¹⁷O in the p1/2–s1/2–d5/2 shell model with a Gaussian force, spin 5/2

¹⁷O is modelled as two protons and three neutrons outside an inert ¹²C core, in the finite basis of the orbits 0p1/2, 1s1/2 and 0d5/2 at ε = 0, 3.1 and 3.9 MeV. They interact only through the force v exp(−r₁₂²/(0.8 b)²), for oscillator orbitals of length b, with v = −48, −32, 0 and 0 MeV in triplet-even, singlet-even, triplet-odd and singlet-odd states. Bound E, the lowest of the 164 levels with spin I = 5/2 and either parity.

Bounds are rounded outwards (lower ones down, upper ones up). Gaps come from the printed numbers.

Diagonal elements of the interaction V, in MeV:
p1/2–p1/2, J = 0, 1: −1.22, −2.45
p1/2–s1/2, J = 0, 1: −2.72, −1.81 (T = 0) and 0, −0.60 (T = 1)
p1/2–d5/2, J = 2, 3: −2.60, −2.02 (T = 0) and −0.03, −0.97 (T = 1)
s1/2–s1/2, J = 0, 1: −1.65, −2.47
s1/2–d5/2, J = 2, 3: −0.83, −2.08 (T = 0) and −0.83, 0 (T = 1)
d5/2–d5/2, J = 0…5: −1.87, −1.59, −0.57, −1.15, −0.30, −2.24
Between J = 0 pairs in p1/2, s1/2, d5/2, V ≈ [−1.22, −0.35, −1.24; −0.35, −1.65, −0.61; −1.24, −0.61, −1.87].

Average over all determinants of protons (p1/2)², neutrons (p1/2)² (s1/2)¹. Pair counts times means of the unrounded V, isospin 0 then 1, are 3·(−2.450) + 3·(−1.222) for p1/2–p1/2 and 1·(−2.040) + 3·(−0.453) for p1/2–s1/2. With Σε = 3.1, this centroid, taken without regard to spin, is −11.32.

H is the sum over 10 pairs of V + (ε₁ + ε₂)/4, whose lowest eigenvalues, with their (J, T), are at least −2.857 (1⁺, 0), −2.160 (0⁺, 1), −1.946 (0⁻, 0) and −1.621 (2⁻, 0). So E ≥ 10·(−2.857) ≥ −28.57. By Sasaki's bound one pair state holds at most (5 − 1)/2 = 2 pairs, so filling the multiplets gives E ≥ 6·(−2.857) + 4·(−2.160) ≥ −25.79.

Minimizing ⟨H⟩ over two-body density matrices that obey necessary conditions gives a lower bound. Coupled to good angular momentum, the matrix has 30 entries, with ⟨I²⟩ = 35/4 (which fixes the spin only on average) and ⟨T²⟩ ≥ 3/4. D, Q and G require ⟨O†O⟩ ≥ 0 for O = aa, a†a† and a†a, and T1 and T2 require ⟨O†O + OO†⟩ ≥ 0 for a†a†a† and a†a†a, in blocks labelled by the rank, parity and isospin of O. Where a row's optimum clearly violates a block not yet imposed, one is named.
conditions | blocks, largest size | E ≥ | gap | violated eigenvalue | time
D | 16, 3 | −20.00 | 238% | G(1⁺, 0): −1.1 | 20 ms
DQ | 32, 3 | −19.99 | 238% | G(1⁺, 0): −1.0 | 40 ms
DG | 36, 3 | −12.99 | 32% | T2(1/2⁻, 1/2): −0.057 | 40 ms
DQG | 52, 3 | −12.99 | 32% | T2(1/2⁻, 1/2): −0.057 | 40 ms
+T1 | 75, 8 | −12.99 | 32% | T2(1/2⁻, 1/2): −0.057 | 90 ms
+T2 | 102, 24 | −12.54 | 19% | – | 0.2 s
From above, diagonalization in the better parity sector (269 states, 30 ms) gives −11.89. So −12.54 ≤ E ≤ −11.89 MeV, with the lower bound from the +T2 row, whose own certificate isn't printed. Gaps to that upper bound are shares of 3.41 MeV, the depth of V's lowest eigenvalue.

In the trial state, the DQG certificate's squares make up its gap of 1.10 MeV (G 78%, D 22%). Of its 20 G blocks, these matter most. Listed, from unrounded values, are the lowest eigenvalue at the DQ optimum, the MeV lost if the block is dropped, its squares' value in the trial state, and the main transitions in its leading square.
block | eigenvalue | loss | value | transitions
(1⁺, 0) | −1.02 | 0.56 | 0.14 | 71% p1/2→p1/2, 28% d5/2→d5/2
(3⁻, 0) | −0.24 | 0.47 | 0.19 | 92% d5/2→p1/2, 8% p1/2→d5/2
(2⁻, 0) | −0.10 | 0.37 | 0.06 | 99% d5/2→p1/2
(1⁻, 0) | −0.52 | 0.17 | 0.07 | 95% s1/2→p1/2, 5% p1/2→s1/2
(1⁺, 1) | −0.29 | 0.055 | 0.22 | 79% p1/2→p1/2, 17% d5/2→d5/2, 4% s1/2→s1/2
(2⁻, 1) | 0.003 | 0.046 | 0.12 | 96% d5/2→p1/2
(0⁻, 0) | −0.30 | 0.033 | 0.001 | 100% s1/2→p1/2
(0⁻, 1) | −0.13 | 0.010 | 0.03 | 95% s1/2→p1/2, 5% p1/2→s1/2

The orbits' occupations (uncertified), and the number of pairs in the fullest J = 0 isotriplet:
optimum | p1/2 | s1/2 | d5/2 | pairs
DQ | 3.51 | 0.35 | 1.14 | 6.00
DQG | 3.49 | 0.39 | 1.12 | 2.76
+T1 | 3.49 | 0.39 | 1.12 | 2.76
+T2 | 3.63 | 0.22 | 1.15 | 2.73
diagonalization | 3.83 | 0.02 | 1.15 | 2.86

The lowest level of each of these spins, with the same H, has these two lower bounds and upper bound:
I | DQG | +T2 | E ≤
1/2 | −13.76 | −13.31 | −12.23
3/2 | −13.48 | −13.09 | −7.67
5/2 | −12.99 | −12.54 | −11.89
7/2 | −12.22 | −11.55 | −7.38
9/2 | −11.02 | −10.04 | −7.22
11/2 | −9.26 | −8.06 | −6.70
13/2 | −7.08 | −5.59 | −2.05
These figures can't order I = 3/2 or 5/2 against I = 1/2. Above the I = 1/2 level, I = 7/2 lies at 0.68 to 5.93, I = 9/2 lies at 2.19 to 6.09 and I = 11/2 lies at 4.17 to 6.61 MeV, and I = 13/2 lies above it too.